The transverse-field Ising model on an elongated triangular cupola, at Γ = 4

With Pauli matrices on 15 sites, H = C − Γ Σ Xᵢ and C = Σ J ZᵢZⱼ over 27 bonds:
J = 1 on the path 1–2–…–6, the path 7–8–…–12, 1–6, 1–7, 1–13, 2–8, 2–13, 3–9, 3–14, 4–10, 4–14, 5–11, 5–15, 6–12, 6–15, 7–12, 13–14, 13–15, 14–15
Bound the lowest energy E₀.

Bounds are rounded outwards (lower ones down, upper ones up), and the values g(b) are rounded down before they are summed. Errors come from the printed bounds.

C is least, −19, in 12 configurations, such as {2,4,6,7,9,11,13} down, which frustrates 2–13, 3–14, 5–15, 14–15. So −19 − 15×4 = −79 ≤ E₀ ≤ −60, the energy with every X = 1. Give each site half of its bonds' energy, of size at most ½Σ|J|. Xᵢ anticommutes with that, so E₀ ≥ −6×√(4² + 1.5²) − 9×√(4² + 2²) ≥ −65.882.

No off-diagonal element is positive, so E₀ ≥ min Hψ/ψ over configurations, for any ψ > 0 (Barta). Take ψ = r^(C/2) with r = 0.8906. If flipping site i raises C by 2bᵢ, then Hψ/ψ = Σ g(bᵢ) with g(b) = −b/2 − 4×0.8906ᵇ, which is at least −4.517 at b = 4, −4.326 at 3, −4.173 at 2, −4.063 at 1, −4 at 0, −3.992 at −1, −4.044 at −2, −4.163 at −3, −4.359 at −4. The worst configuration at 7 of the 21 values of C:
C | configurations | down spins of the worst | Hψ/ψ
−19 | 12 | {2,4,6,7,9,11,13} | 3g(4) + 6g(3) + 4g(2) + 2g(0) ≥ −64.199
−15 | 64 | {2,4,6,7,9,11} | 3g(4) + 6g(3) + 3g(2) + 3g(−2) ≥ −64.158
−13 | 174 | {2,4,6,7,9,13} | 3g(4) + 3g(3) + 3g(2) + 2g(1) + 3g(0) + g(−3) ≥ −63.337
−3 | 4352 | {2,7,9,11,13} | 4g(3) + 3g(2) + 2g(1) + g(0) + 3g(−2) + 2g(−4) ≥ −62.799
3 | 4180 | {2,7,9,13} | 3g(3) + 3g(2) + g(0) + 2g(−1) + 2g(−2) + g(−3) + 3g(−4) ≥ −62.809
11 | 636 | {3,13} | 2g(4) + 2g(0) + g(−1) + 3g(−2) + 5g(−3) + 2g(−4) ≥ −62.691
27 | 2 | {} | 6g(−3) + 9g(−4) ≥ −64.209
The other 14 values of C give at least −63.715, so Barta's bound is E₀ ≥ −64.209.

The eigenvector certifies −61.65693 ≤ E₀ ≤ −61.65692. It has mean X ≈ 0.97, and weight ≈ 0.0043 on the 12 minima of C. Optimized Barta and Rayleigh bounds, with sizes counted after symmetry, and errors from that upper end relative to the 1.65692 that it gains below −60:
  log ψ ∝ C (1 parameter): −64.195 (153%) and −61.634 (1.4%)
  a weight per bond (7 parameters): −63.605 (118%) and −61.636 (1.3%)
  + ZᵢZⱼ at distance 2 (14 parameters, 0.1 s): −61.917 (16%) and −61.65615 (0.046%)
  + all ZᵢZⱼ (21 parameters, 0.2 s): −61.774 (7.1%) and −61.65685 (<0.01%)
  + any function of each bᵢ (26 parameters, 0.3 s): −61.696 (2.4%) and −61.65691 (<0.01%)
Minimizing ⟨H⟩ subject only to ⟨O†O⟩ ≥ 0 needs no enumeration. It gives −61.694 (2.2%; 66 moments) with O spanned by 1 and single Paulis, −61.694 (2.2%; 180 moments) with bond ZZ too and −61.65777 (0.051%; 1421 moments, 2 s) with all bond strings.

The two simple lower bounds at other fields, each retuned, with wC shared out among the sites and the rest bounded by C's minimum:
Γ | w | anticommutation ≥ | r | Barta ≥ | E₀ ≤
0.25 | 0.15 | −21.69 | 0.503 | −20.00 | −19.67
1 | 0.55 | −29.71 | 0.708 | −25.89 | −23.59
3 | 1 | −52.58 | 0.861 | −50.34 | −47.23
10 | 1 | −152.46 | 0.9525 | −151.84 | −150.66